Closed walks for free fermions on an infinite decorated chain of five sites per cell

Each site has one fermion mode, and the number of particles is free. H is the sum of h over all shifts of the site numbers by multiples of 5. Enclose the ground-state energy per cell, e₀, for
  (a) h = (c₁†c₅ − c₁†c₆ − 2c₂†c₃ + c₂†c₄ − 2c₂†c₅ − c₃†c₇ + c₄†c₉ − 2c₅†c₆ + h.c.) + 2c₃†c₃ + 2c₄†c₄ + 2c₅†c₅
  (b) h = (−c₁†c₅ − 2c₁†c₆ − 2c₂†c₃ − 2c₂†c₄ − 2c₂†c₅ − c₃†c₇ − 2c₄†c₉ − 2c₅†c₆ + h.c.) + c₂†c₂
  (c) h = (−2c₁†c₅ − 2c₁†c₆ − 2c₂†c₃ − 2c₂†c₄ − 2c₂†c₅ − c₃†c₇ − 2c₄†c₉ − 2c₅†c₆ + h.c.) + c₁†c₁ + c₂†c₂ + c₃†c₃ + 2c₄†c₄ + 2c₅†c₅

Bounds, including intermediate ones, are rounded outwards (lower ones down, upper ones up). Percentages come from the rounded numbers as printed.

(a) Let T be the one-particle matrix, with traces per cell. Filling its negative levels gives e₀ = (tr T − S)/2, with S = tr |T|. S is bounded through the traces of powers of T, which are sums over closed walks. Here tr T = 6. Applied to each site's unit vector, T, T² and T³ give the nonzero amplitudes (with × marking repeats)
  site 1: {−2, −1 ×2, 1}, {−5, −2 ×3, −1, 1 ×2, 2, 4 ×2, 7}, {−34, −17 ×2, −8, −6 ×2, −4 ×2, −2 ×2, −1 ×2, 1, 2, 4 ×4, 9, 10, 18, 23}
  site 2: {−2 ×2, −1, 1}, {−4 ×2, −2 ×2, 1 ×2, 2 ×3, 4, 10}, {−38, −30, −18, −8, −4 ×2, −2, 1 ×2, 2, 5 ×2, 6 ×2, 10, 16, 20}
  site 3: {−2, −1, 2}, {−4, −2 ×2, −1, 2 ×3, 4, 9}, {−30, −18, −9, −6 ×2, −4 ×2, −2 ×2, −1, 4, 8 ×3, 16, 28}
  site 4: {1 ×3, 2}, {−2 ×2, −1, 1 ×4, 2, 4 ×2, 7}, {−9, −8, −6, −2 ×4, −1, 1 ×4, 4, 6 ×4, 16, 17 ×2, 24}
  site 5: {−2 ×2, 1, 2}, {−5, −4, −2 ×3, −1, 2 ×2, 4 ×2, 13}, {−38, −34, −13 ×2, −8, −6, −2 ×3, 1, 2 ×2, 8, 9, 16, 23, 48}
Their squared norms add up to tr T² = 7 + 10 + 9 + 7 + 13 = 46, tr T⁴ = 125 + 170 + 134 + 98 + 263 = 790 and tr T⁶ = 3015 + 3652 + 2666 + 1772 + 6293 = 17398. By Hölder's inequality, √((tr T²)³/tr T⁴) ≤ S ≤ √(n tr T²) for n sites. That is √(46³/790) ≤ S ≤ √(5·46), or 11.1000 ≤ S ≤ 15.1658.

By the rows' sums of absolute values, every level has a size x between 0 and 7. Sum over the levels a polynomial that is nonnegative there, and whose only odd power is x:
  (x − 3)²(7 − x)(x + 13) = −x⁴ + 118x² − 600x + 819, so S ≤ (−790 + 118·46 + 819·5)/600 = 14.555
  (x² − 7x + 10)²(x² + 14x + 59) = x⁶ − 68x⁴ + 2211x² − 6860x + 5900, so S ≤ (17398 − 68·790 + 2211·46 + 5900·5)/6860 ≤ 13.8315
Finally, e₀ = (6 − S)/2.

Hence −3.9158 ≤ e₀ ≤ −2.5500, a gap of 25% of the upper bound's depth below the spectrum's mean (at 3). A grid of wavevectors gives −3.683 (uncertified).

(b) Here tr T = 1. Applied to each site's unit vector, T, T² and T³ give the nonzero amplitudes
  site 1: {−2 ×3, −1}, {2 ×5, 4 ×5, 13}, {−44 ×2, −36, −21, −16, −10 ×2, −8 ×8, −6, −4 ×5}
  site 2: {−2 ×3, −1, 1}, {−2 ×3, −1, 2 ×3, 4 ×3, 14}, {−44, −38, −30, −18, −8 ×5, −6, −4 ×4, −2, 27}
  site 3: {−2, −1}, {−2, −1, 2 ×4, 4 ×2, 5}, {−30, −18, −10, −8, −6, −4 ×4, −2, 2 ×3, 4, 5}
  site 4: {−2 ×3}, {−2, 2, 4 ×6, 12}, {−44, −40 ×2, −8 ×8, −6, −4 ×2, 4 ×2}
  site 5: {−2 ×2, −1}, {−2, 2 ×5, 4 ×4, 9}, {−38, −36, −21, −10 ×3, −8 ×6, −4 ×4, 2, 4 ×2}
So tr T² = 13 + 14 + 5 + 12 + 9 = 53, tr T⁴ = 269 + 269 + 78 + 248 + 169 = 1033 and tr T⁶ = 6693 + 5757 + 1545 + 5748 + 3965 = 23708. By Hölder's inequality, √(53³/1033) ≤ S ≤ √(5·53), or 12.0050 ≤ S ≤ 16.2789.

Now x ≤ 8:
  (x − 3)²(8 − x)(x + 14) = −x⁴ + 139x² − 726x + 1008, so S ≤ (−1033 + 139·53 + 1008·5)/726 = 47/3 ≤ 15.6667
  (x² − 7x + 10)²(x² + 14x + 59) = x⁶ − 68x⁴ + 2211x² − 6860x + 5900, so S ≤ (23708 − 68·1033 + 2211·53 + 5900·5)/6860 ≤ 14.5987
  x(x − 4)²(8 − x)(x² + 16x + 72) = −x⁶ + 104x⁴ − 3712x² + 9216x, so S ≥ (23708 − 104·1033 + 3712·53)/9216 ≥ 12.2625
Finally, e₀ = (1 − S)/2.

Hence −6.7994 ≤ e₀ ≤ −5.6312, a gap of 19% of the upper bound's depth below the spectrum's mean (at 1/2). A grid of wavevectors gives −6.493.

(c) Here tr T = 7. Applied to each site's unit vector, T, T² and T³ give the nonzero amplitudes
  site 1: {−2 ×4, 1}, {−2 ×2, 4 ×6, 17}, {−46 ×4, −12, −8 ×9, −4 ×3, 8 ×2, 25}
  site 2: {−2 ×3, −1, 1}, {−6 ×2, −4, −2, 2 ×2, 4 ×4, 14}, {−56 ×2, −34, −20, −12 ×2, −8 ×4, −4, −2 ×3, 8 ×2, 16 ×2, 48}
  site 3: {−2, −1, 1}, {−4, −2, 2 ×4, 4 ×2, 6}, {−34, −20, −12, −8 ×2, −4 ×3, −2, 6 ×2, 8, 12, 16 ×2}
  site 4: {−2 ×3, 2}, {−8 ×2, −6, 2, 4 ×6, 16}, {−64 ×2, −56, −8 ×9, −4, 12, 16 ×2, 20, 24 ×2, 76}
  site 5: {−2 ×3, 2}, {−6, −2 ×2, 2, 4 ×6, 16}, {−56, −46 ×2, −12 ×2, −8 ×6, 4 ×2, 8, 16, 20, 52}
So tr T² = 17 + 14 + 6 + 16 + 16 = 69, tr T⁴ = 393 + 360 + 104 + 520 + 400 = 1777 and tr T⁶ = 9985 + 11344 + 2672 + 19904 + 11496 = 55401. By Hölder's inequality, √(69³/1777) ≤ S ≤ √(5·69), or 13.5965 ≤ S ≤ 18.5742.

Now x ≤ 9:
  (2x − 7)²(9 − x)(x + 16) = −4x⁴ + 723x² − 4375x + 7056, so S ≤ (−4·1777 + 723·69 + 7056·5)/4375 ≤ 17.8421
  (x² − 8x + 13)²(x² + 16x + 77) = x⁶ − 89x⁴ + 3771x² − 13312x + 13013, so S ≤ (55401 − 89·1777 + 3771·69 + 13013·5)/13312 ≤ 16.7152
Finally, e₀ = (7 − S)/2.

Hence −4.8576 ≤ e₀ ≤ −3.2982, a gap of 23% of the upper bound's depth below the spectrum's mean (at 7/2). A grid of wavevectors gives −4.527.